Binary alloy on the bcc lattice, with V₁, V₃ and V₄

The infinite bcc lattice consists of the integer points (x, y, z) with all three coordinates even or all odd, with metric R² = x² + y² + z². Each site has an occupation n = 0 or 1, and H = Σ V nᵢnⱼ, counting each pair once, with couplings labelled by symmetry class. A solute atom has n = 1, and a host atom n = 0.

class | R² | example | pairs per site
1 | 3 | (0,0,0) to (1,1,1) | 4
3 | 8 | (0,0,0) to (2,2,0) | 6
4 | 11 | (0,0,0) to (3,1,1) | 12

Bound the least energy per site E₀ at each concentration θ from 0 to 1/2, for (V₁, V₃, V₄) = (20, 10, 3) and (10, 4, 1).

With spatial averages θ = ⟨n⟩ and P = ⟨nᵢnⱼ⟩, the energy per site is E = 4V₁P₁ + 6V₃P₃ + 12V₄P₄. An inequality that holds in every state of a small cluster can be averaged over all the cluster's symmetry images. That makes it a linear constraint on these moments in any configuration, periodic or not. Below, a, b, c, … are the values on a cluster's sites, in order, and brackets give the classes of their pairs. Coexisting domains of two structures attain the chord between their points (θ, E). Kanamori's method proves a chord to be E₀ by writing E minus the chord as a sum of nonnegative terms.

For (20, 10, 3), E = 80P₁ + 60P₃ + 36P₄. A search of periodic cells suggests these structures, with moments (θ, P₁, P₃, P₄):
I: the pure host; (0, 0, 0, 0); E = 0
II: solute atoms only at (0,0,0), with periods (2,2,2), (2,−2,2), (−2,2,2) (8-site cell, space group Im-3m); (1/8, 0, 0, 0); E = 0
III: solute atoms only where 3x − z ≡ 0 mod 12 (6-site cell, space group C2/m); (1/6, 0, 0, 1/36); E = 1
IV: solute atoms only where 2x + z ≡ 0 mod 5 (5-site cell, space group I4/m); (1/5, 0, 0, 1/15); E = 12/5
V: solute atoms only at (0,0,0), with periods (0,2,0), (2,0,2), (2,0,−2) (4-site cell, space group P4/mmm); (1/4, 0, 1/12, 0); E = 5
VI: solute atoms only where z ≡ 0 mod 3 (3-site cell, C11b order); (1/3, 0, 1/9, 1/9); E = 32/3
VII: solute atoms only at (0,0,0), (2,0,0), (0,0,2), with periods (2,2,2), (2,−2,2), (−2,2,2) (8-site cell, space group Im-3m); (3/8, 0, 1/4, 0); E = 15
VIII: solute atoms only where x ≡ 0 mod 2 (2-site cell, B2 order); (1/2, 0, 1/2, 0); E = 30

Chord I–II is exact, as E = 80P₁ + 60P₃ + 36P₄ ≥ 0.
On the 17-site cluster a (0,0,−2), b (−1,−1,−1), c (1,1,−1), d (3,3,−1), e (0,−2,0), f (−2,0,0), g (2,0,0), k (0,2,0), l (1,−1,1), m (−1,1,1), o (3,1,1), p (1,3,1), r (0,0,2), s (2,2,2), t (3,−1,3), u (1,1,3), v (−1,3,3), add these lines, whose means follow the arrows:
  −2(a + b + d + e + f + t + v) − 4(o + p + u) − 5(c + l + m) − 7(g + k + r + s) → −69θ
  5(cg + ck + gl + go + km + kp + lr + mr + os + ps + ru + su) + 3(ac + el + fm) + 2(ab + be + bf) → 75P₁
  7(gs + ks + rs) + 5(gk + gr + kr) + 3(ae + af + cl + cm + ef + lm + op + ou + pu) + 2(ag + ak + bc + bl + bm + cd + co + cp + do + dp + eg + er + fk + fr + lo + lt + lu + mp + mu + mv + ot + pv + tu + uv) → 111P₃
  5(gp + gu + ko + ku + or + pr) + 3(al + am + ce + cf + cr + cs + em + fl + gm + kl + ls + ms) + 2(bg + bk + br + dg + dk + ds + gt + kv + rt + rv + st + sv) → 90P₄
  2(ad + et + fv) − (ao + ap + eo + eu + fp + fu) → 0, in a further class 7, with R² = 19
Over 2¹⁷ states the least sum is −9, so L₁ = 3 − 23θ + 25P₁ + 37P₃ + 30P₄ ≥ 0.
Chord II–III is not proved: E − (24θ − 72/23) = (24/23)L₁ + (1240/23)P₁ + (492/23)P₃ + (108/23)P₄ ≥ 0 falls 3/23 short, at moments (3/23, 0, 0, 0) for which no structure was found.
On the 7-site cluster a (1,1,−1), b (0,0,0), c (2,2,0), d (1,−1,1), e (−1,1,1), f (2,0,2), g (0,2,2) [ab, ac, bd, be, df, eg in class 1; ad, ae, bc, bf, bg, cf, cg, de, fg in 3; af, ag, cd, ce, dg, ef in 4], the integer N = a+b+c+d+e+f+g has ⟨N⟩ = 7θ and ⟨N²⟩ = 7θ + 12P₁ + 18P₃ + 12P₄, so (N−1)(N−2) ≥ 0 gives L₂ = 1 − 7θ + 6P₁ + 9P₃ + 6P₄ ≥ 0.
Chord III–IV is exact, as E − (42θ − 6) = 6L₂ + 44P₁ + 6P₃ ≥ 0.
On the octahedron a (1,1,−1), b (2,0,0), c (0,2,0), d (1,−1,1), e (−1,1,1), f (0,0,2) [ab, ac, bd, ce, df, ef in 1; ad, ae, bc, bf, cf, de in 3; af, be, cd in 4], N = a+b+c+d+e+f has ⟨N⟩ = 6θ and ⟨N²⟩ = 6θ + 12P₁ + 12P₃ + 6P₄, so (N−1)(N−2) ≥ 0 gives L₃ = 1 − 6θ + 6P₁ + 6P₃ + 3P₄ ≥ 0.
Chord IV–V is exact, as E − (52θ − 8) = 4L₂ + 4L₃ + 32P₁ ≥ 0.
On a (0,0,−2), b (−1,−1,−1), c (1,1,−1), d (0,−2,0), e (−2,0,0), f (2,0,0), g (0,2,0), k (1,−1,1), l (−1,1,1), m (0,0,2), add:
  −6(a + d + e + f + g + m) − 8(b + c + k + l) → −68θ
  5(ab + ac + bd + be + cf + cg + dk + el + fk + gl + km + lm) → 60P₁
  4(bc + bk + bl + ck + cl + kl) + 3(ad + ae + af + ag + de + df + dm + eg + em + fg + fm + gm) → 60P₃
  3(ak + al + bf + bg + bm + cd + ce + cm + dl + ek + fl + gk) → 36P₄
Over 2¹⁰ states the least sum is −12, so L₄ = 3 − 17θ + 15P₁ + 15P₃ + 9P₄ ≥ 0.
Chord V–VI is exact, as E − (68θ − 12) = 4L₄ + 20P₁ ≥ 0.
On the sites of L₃, N = a+b+c+d+e+f has ⟨N⟩ = 6θ and ⟨N²⟩ = 6θ + 12P₁ + 12P₃ + 6P₄, so (N−2)(N−3) ≥ 0 gives L₅ = 1 − 4θ + 2P₁ + 2P₃ + P₄ ≥ 0.
On the sites of L₂, N = a+b+c+d+e+f+g has ⟨N⟩ = 7θ and ⟨N²⟩ = 7θ + 12P₁ + 18P₃ + 12P₄, so (N−2)(N−3) ≥ 0 gives L₆ = 3 − 14θ + 6P₁ + 9P₃ + 6P₄ ≥ 0.
Chord VI–VII is exact, as E − (104θ − 24) = 12L₅ + 4L₆ + 32P₁ ≥ 0.
Chord VII–VIII is exact, as E − (120θ − 30) = 30L₅ + 20P₁ + 6P₄ ≥ 0.

The formation energies E − 176θ are −22 (II), −85/3 (III), −164/5 (IV), −39 (V), −48 (VI), −51 (VII) and −58 (VIII). A linear program at fixed θ also bounds E₀, starting from the range that the one-site moment leaves each term alone (Fréchet's inequalities). The table gives its bound at the θ of II, III, IV, V, VI, VII and VIII as larger clusters are admitted, and the worst gap there, relative to the 14 by which VIII beats a random arrangement with the same θ, which has E = 44.

θ | 1/8 | 1/6 | 1/5 | 1/4 | 1/3 | 3/8 | 1/2 | gap
each term alone (Fréchet) | 0 | 0 | 0 | 0 | 0 | 0 | 0 | 214%
plus L on ≤ 6 sites | 0 | 0 | 2 | 5 | 10 | 15 | 30 | 7.1%
plus L on ≤ 7 sites | 0 | 1 | 12/5 | 5 | 32/3 | 15 | 30 | 0
plus L on ≤ 10 sites | 0 | 1 | 12/5 | 5 | 32/3 | 15 | 30 | 0
plus L on ≤ 17 sites | 0 | 1 | 12/5 | 5 | 32/3 | 15 | 30 | 0

For (10, 4, 1), E = 40P₁ + 24P₃ + 12P₄. The candidates are:
I: θ = 0, E = 0
II: θ = 1/8, E = 0
III: θ = 1/6, E = 1/3
IV: θ = 1/5, E = 4/5
VI: θ = 1/3, E = 4
VIII: θ = 1/2, E = 12

Chord I–II is exact, as E = 40P₁ + 24P₃ + 12P₄ ≥ 0.
Chord II–III is not proved: E − (8θ − 24/23) = (8/23)L₁ + (720/23)P₁ + (256/23)P₃ + (36/23)P₄ ≥ 0 falls 1/23 short, at moments (3/23, 0, 0, 0) for which no structure was found.
Chord III–IV is exact, as E − (14θ − 2) = 2L₂ + 28P₁ + 6P₃ ≥ 0.
Chord IV–VI is exact, as E − (24θ − 4) = 4L₃ + 16P₁ ≥ 0.
Chord VI–VIII is exact, as E − (48θ − 12) = 12L₅ + 16P₁ ≥ 0.
The formation energies E − 76θ are −19/2 (II), −37/3 (III), −72/5 (IV), −64/3 (VI) and −26 (VIII). At θ = 1/2 the linear program's bound, with Fréchet's inequalities always kept, drops from 12 to 26/3 without L₅. No other single L matters there.

The searches whose results were kept took 1 s.